The transverse-field Ising model on a 7-site fragment of the face-centred cubic lattice, at Γ = 0.5

With Pauli matrices on 7 sites, H = C − Γ Σ Xᵢ and C = Σ J ZᵢZⱼ over 12 bonds:
J = −1 on 1–2, 1–4, 1–5, 2–3, 2–4, 2–5, 2–6, 3–6, 4–5, 4–6, 4–7, 6–7
Bound the lowest energy E₀.

Bounds are rounded outwards (lower ones down, upper ones up), and the values g(b) are rounded down before they are summed. Errors come from the printed bounds.

C is least, −12, in 2 configurations, such as all up. So −12 − 7×0.5 = −15.5 ≤ E₀ ≤ −12. Give each site half of its bonds' energy, of size at most ½Σ|J|. Xᵢ anticommutes with that, so E₀ ≥ −2×√(0.5² + 1²) − 2×√(0.5² + 1.5²) − √(0.5² + 2²) − 2×√(0.5² + 2.5²) ≥ −12.559.

No off-diagonal element is positive, so E₀ ≥ min Hψ/ψ over configurations, for any ψ > 0 (Barta). Take ψ = r^(C/2) with r = 0.56. If flipping site i raises C by 2bᵢ, then Hψ/ψ = Σ g(bᵢ) with g(b) = −b/2 − 0.5×0.56ᵇ, which is at least −2.528 at b = 5, −2.05 at 4, −1.588 at 3, −1.157 at 2, −0.78 at 1, −0.5 at 0, −0.393 at −1, −0.595 at −2, −1.348 at −3, −3.085 at −4, −6.579 at −5. The worst configuration at each value of C:
C | configurations | down spins of the worst | Hψ/ψ
−12 | 2 | {} | 2g(5) + g(4) + 2g(3) + 2g(2) ≥ −12.596
−8 | 4 | {3} | g(5) + 3g(3) + 2g(2) + g(−2) ≥ −10.201
−6 | 4 | {1} | g(4) + 2g(3) + 2g(2) + g(1) + g(−3) ≥ −9.668
−4 | 12 | {6} | 4g(3) + 2g(0) + g(−4) ≥ −10.437
−2 | 24 | {2} | g(3) + 2g(2) + 2g(1) + g(0) + g(−5) ≥ −12.541
0 | 20 | {1,2} | 2g(2) + g(1) + g(0) + 2g(−1) + g(−3) ≥ −5.728
2 | 36 | {3,4} | 3g(1) + 2g(0) + g(−2) + g(−5) ≥ −10.514
4 | 26 | {1,5,6} | 2g(0) + 4g(−1) + g(−4) ≥ −5.657
So Barta's bound is E₀ ≥ −12.596.

The eigenvector certifies −12.28885 ≤ E₀ ≤ −12.28884. It has mean X ≈ 0.16, and weight ≈ 0.95 on the 2 minima of C. Optimized Barta and Rayleigh bounds, with sizes counted after symmetry, and errors from that upper end relative to the 0.28884 that it gains below −12:
  log ψ ∝ C (1 parameter): −12.592 (105%) and −12.221 (23%)
  a weight per bond (6 parameters): −12.342 (18%) and −12.241 (17%)
  + ZᵢZⱼ at distance 2 (10 parameters): −12.302 (4.6%) and −12.276 (4.4%)
  + any function of each bᵢ (16 parameters, 0.1 s): −12.28925 (0.14%) and −12.28873 (0.038%)
Minimizing ⟨H⟩ subject only to ⟨O†O⟩ ≥ 0 needs no enumeration. It gives −12.338 (17%; 34 moments) with O spanned by 1 and single Paulis, −12.338 (17%; 68 moments) with bond ZZ too and −12.28943 (0.20%; 312 moments, 0.3 s) with all bond strings.

The two simple lower bounds at other fields, each retuned:
Γ | anticommutation ≥ | r | Barta ≥ | E₀ ≤
0.25 | −12.15 | 0.49 | −12.21 | −12.07
1 | −14.06 | 0.654 | −13.84 | −13.15
3 | −24.45 | 0.831 | −23.43 | −22.46
10 | −71.14 | 0.9488 | −70.58 | −70.32